Orientation of chloroform in 100 kV/cm

Treat chloroform (SMILES ClC(Cl)Cl) as a rigid symmetric top with B = 3.214 GHz. A static field of 100 kV/cm acts on its dipole of 1.08 D (B3LYP/def2-SVPD). The coupling is 0.5034 GHz per D·kV/cm. In units of B, rounded, with constants dropped and nuclear spin ignored,

H = J² − 16.9 cos θ,

where θ is the angle between axis and field. The angular momentum J has projection M = 1 on the field and K = −1 on the axis. Bound the lowest energy E in this sector, and its ⟨cos θ⟩. All claims are about this model, not about experiment.

Bounds, including derived ones and the tabulated min U and max U, are rounded outwards (lower ones down, upper ones up). Slacks come from the printed numbers.

Put c = cos θ and write the state's θ dependence as (1 − c)f(c). Then H takes f to −(1 − c²)f″ + (2 + 4c)f′ + (2 − 16.9c)f. Dropping the derivatives gives E ≥ −14.90, from c = 1. The field-free state f = 1 has ⟨c⟩ = −0.5 and ⟨c²⟩ = 0.4, so E ≤ 10.45.

For f = exp(∫W dc) the local energy is

U = 2 − 16.9c + (2 + 4c)W − (1 − c²)(W′ + W²),

and Barta's inequalities put E between its least and greatest values on [−1, 1]. The least is concave in W, so finding a good polynomial W is a convex problem.

W = 2.6 gives U = 0.44 − 6.5c + 6.76c², with minimum −1.123 at c = 0.48.

W = 2.977 − 0.608c gives U ≈ −0.3005 − 2.588c + 5.4529c² − 3.62c³ + 0.3697c⁴, with minima −0.688 at c = 0.36 and −0.686 at c = 1.

W = 3.1552 − 1.088c + 0.345c² gives U ≈ −0.55689 − 0.27948c + 1.84446c² − 4.045c³ + 3.24181c⁴ − 0.75072c⁵ + 0.11903c⁶, with minima −0.5702 at c = 0.11 and −0.5702 at c = 0.68.

In the table, Ritz's upper bound uses a polynomial f of one degree more than W. Degree 25 gives E ≤ −0.54399633, which is 11.0 below the field-free state's energy. Slack is the distance from min U up to that bound, relative to 11.0. The moments are those of the dual optimum, an uncertified distribution on the lowest points of U.

degree of W | min U | slack | max U | Ritz | ⟨c⟩ | ⟨c²⟩ | time
0 | −1.13 | 5.3% | 14 | 3.1 | 0.488 | 0.238 | 30 ms
1 | −0.69 | 1.3% | 12 | 0.23 | 0.478 | 0.290 | 50 ms
2 | −0.571 | 0.25% | 10 | −0.452 | 0.479 | 0.302 | 70 ms
3 | −0.5539 | 0.090% | 8.6 | −0.5386 | 0.480 | 0.303 | 90 ms
5 | −0.5455 | 0.014% | 6.2 | −0.5439934 | 0.480 | 0.304 | 100 ms
7 | −0.54432 | 0.0029% | 4.4 | −0.54399633 | 0.480 | 0.304 | 200 ms
10 | −0.544048 | 0.00047% | 2.2 | −0.54399633 | 0.480 | 0.304 | 500 ms

The state of degree 25 has ⟨c⟩ = 0.480 and ⟨c²⟩ = 0.304. Altogether −0.544048 ≤ E ≤ −0.54399633, or about −1.748 GHz for chloroform. Barta's lower bound is closer than Ritz's upper one at degree 0, 1 and 2. The constant W = 16.9/4 would make U flat, and the bound exact, if the cos²θ coupling were W² ≈ 17.9 in place of 0.

E is concave in the coupling x = 16.9 of cos θ, with slope −⟨cos θ⟩. Lower bounds on either side (each from its own W), with the Ritz bound at x (rounded up), therefore enclose the slope. W of degree 0 gives E ≥ 2.6 at x = 6.9 and E ≥ −6.6 at 26.9, so (2.6 + 0.5)/10 ≤ ⟨cos θ⟩ ≤ (−0.5 + 6.6)/10, or 0.31 ≤ ⟨cos θ⟩ ≤ 0.61. W of degree 1 gives E ≥ 0.66 at x = 13.9 and E ≥ −2.19 at 19.9, so (0.66 + 0.54)/3 ≤ ⟨cos θ⟩ ≤ (−0.54 + 2.19)/3, or 0.40 ≤ ⟨cos θ⟩ ≤ 0.55. W of degree 10 gives E ≥ −0.49609 at x = 16.8 and E ≥ −0.59218 at 17, so (−0.49609 + 0.54399)/0.1 ≤ ⟨cos θ⟩ ≤ (−0.54399 + 0.59218)/0.1, or 0.4790 ≤ ⟨cos θ⟩ ≤ 0.4819. The mean dipole of chloroform along the field is between 0.5173 and 0.5205 D.

Gaps and ratios use the printed bounds unless stated. Intermediate decimals and uncertified values are each rounded from full precision. The final lower bound is the table's at degree 10.